Weighted Anderson clusters for the spin-(3/2, ½, ½) Heisenberg distorted diamond chain

Each cell n ∈ ℤ has spins aₙ, bₙ and cₙ of lengths 3/2, ½ and ½ (ħ = 1), and

H = Σₙ [aₙ·bₙ + cₙ·aₙ₊₁ + 1.5 bₙ·cₙ + 0.75 (aₙ·cₙ + bₙ·aₙ₊₁)].

Bound the ground-state energy per cell, e, by sharing each coupling among its copies in a finite cluster, equally and then optimally.

Gaps come from the printed, rounded bounds.

If the translates of K add up to H, then e is at least K's lowest level. All bounds are verified and rounded outwards. On the consecutive sites a₁, b₁, c₁, a₂ (written a₁…a₂), equal shares give

K = a₁·b₁ + c₁·a₂ + (3/2) b₁·c₁ + (3/4) (a₁·c₁ + b₁·a₂).

For total spin 2, with a₁ + b₁ and a₁ + b₁ + c₁ of lengths (1, ½), (1, 3/2), (2, 3/2) or (2, 5/2), the matrix is [[−9/4, 19/16, 3√15/16, 0], [19/16, −9/8, 3√15/40, 9√35/80], [3√15/16, 3√15/40, −27/40, 13√21/80], [0, 9√35/80, 13√21/80, 11/20]]. The sectors of K begin at −1.75 for total spin 0 (2 multiplets), −2.354 for 1 (4), −3.158 for 2 (4), −1.139 for 3 (3) and 3 for 4 (1). The lowest is a root of 64λ³ + 192λ² − 124λ − 291. So e ≥ −3.158.

On a₁…b₂, equal shares give

K = (1/2) (a₁·b₁ + a₂·b₂) + c₁·a₂ + (3/2) b₁·c₁ + (3/4) (a₁·c₁ + b₁·a₂).

The sectors of K begin at −2.356 for total spin ½ (6 multiplets), −3.2025 for 3/2 (8), −2.375 for 5/2 (7), −0.962 for 7/2 (4) and 3 for 9/2 (1). So e ≥ −3.203.

The lowest multiplet has ⟨a₁·b₁⟩ = −0.91 and ⟨a₂·b₂⟩ = −1.19. To first order, moving part of a positive coupling to a copy with a higher mean raises the level. Optimizing and rounding gives

K = 0.9 a₁·b₁ + 0.1 a₂·b₂ + c₁·a₂ + 1.5 b₁·c₁ + 0.75 a₁·c₁ + 0.75 b₁·a₂.

The sectors of K begin at −2.328 for total spin ½, −3.15102 for 3/2, −2.982 for 5/2, −1.072 for 7/2 and 3 for 9/2. So e ≥ −3.152. This cluster's −3.151 in the table below uses the shares before rounding.

Matrix-product states of bond dimension χ give e ≤ −2.892 (χ = 2), −3.024 (χ = 4), −3.037 (χ = 8) and −3.038 (χ = 16 to 48). For 10 of the 19 clusters tried, picked by their results, the table has the lower bound with equal shares, that level's total spin, and the bound with optimized shares. A gap is the distance to −3.038 as a fraction of |e| ≈ 3.038.

cluster | spins | states | equal shares | total spin | gap | optimized | gap | time
a₁…a₂ | 4 | 64 | −3.158 | 2 | 3.9% | −3.158 | 3.9% | 0.01 s
a₁…b₂ | 5 | 128 | −3.203 | 3/2 | 5.4% | −3.151 | 3.7% | 0.03 s
c₁…b₃ | 6 | 256 | −3.355 | 1 | 10% | −3.149 | 3.7% | 0.06 s
a₁…a₃ | 7 | 1024 | −3.102 | 5/2 | 2.1% | −3.093 | 1.8% | 0.1 s
b₁…c₃ | 8 | 1024 | −3.426 | 0 | 13% | −3.144 | 3.5% | 0.3 s
a₁…b₃ | 8 | 2048 | −3.133 | 2 | 3.1% | −3.089 | 1.7% | 0.3 s
c₁…a₄ | 8 | 2048 | −3.133 | 2 | 3.1% | −3.089 | 1.7% | 0.3 s
c₁…b₄ | 9 | 4096 | −3.190 | 3/2 | 5.0% | −3.087 | 1.6% | 0.5 s
a₁…a₄ | 10 | 16384 | −3.081 | 3 | 1.4% | −3.070 | 1.1% | 2 s
b₁…c₄ | 11 | 16384 | −3.271 | ½ | 7.7% | −3.086 | 1.6% | 8 s

So −3.070 ≤ e ≤ −3.038. The lower bound comes from the row a₁…a₄, whose shares are listed below. The cluster b₁…c₃, which cuts a₁·b₁, a₁·c₁ on the left and c₃·a₄, b₃·a₄ on the right, leaves an optimized gap of 0.106, which is 2.1 times the 0.051 of a₁…b₃, which cuts c₀·a₁, b₀·a₁ on the left and b₃·c₃, a₃·c₃, b₃·a₄ on the right. On a₁…b₃ optimizing gains 0.044. With the rest kept equal, reweighting aₙ·bₙ and cₙ·aₙ₊₁ alone recovers 99.7% of the unrounded gain; bₙ·cₙ alone, under 0.1%; aₙ·cₙ and bₙ·aₙ₊₁ alone, 10% (separate gains need not add up).

On a₁…a₄, the rounded shares below, listed from left to right, prove e ≥ −3.070. At the optimum, some state of the lowest level gives all copies of a term one mean. The means are uncertified.

term | copies' means at equal shares | new shares | common mean at the optimum | trial state
aₙ·bₙ | −1.14, −1.08, −1.06 | 0.16, 0.48, 0.36 | −1.090 | −1.086
cₙ·aₙ₊₁ | −1.06, −1.08, −1.14 | 0.36, 0.48, 0.16 | −1.090 | −1.086
bₙ·cₙ | 0.23, 0.23, 0.23 | 0.39, 0.74, 0.37 | 0.234 | 0.233
aₙ·cₙ | −0.89, −0.82, −0.79 | 0.21, 0.36, 0.18 | −0.827 | −0.811
bₙ·aₙ₊₁ | −0.79, −0.82, −0.89 | 0.18, 0.36, 0.21 | −0.827 | −0.811

Periodic rings have the uncertified energies per cell −3.1481 for 2 cells (below [−3.070, −3.038]), −3.0660 for 3 (inside) and −3.0474 for 4 (inside).

With coupling J on aₙ·cₙ and bₙ·aₙ₊₁, the cluster a₁…b₂ has these rounded best shares. The upper bounds use χ ≤ 16.

J | equal-share bound | shares of aₙ·bₙ | e ≥ | e ≤
0.375 | −2.638 | 0.5, 0.5 | −2.638 | −2.601
1.125 | −4.016 | 1, 0 | −3.881 | −3.734
1.5 | −4.890 | 1, 0 | −4.700 | −4.531
2.25 | −6.699 | 1, 0 | −6.447 | −6.246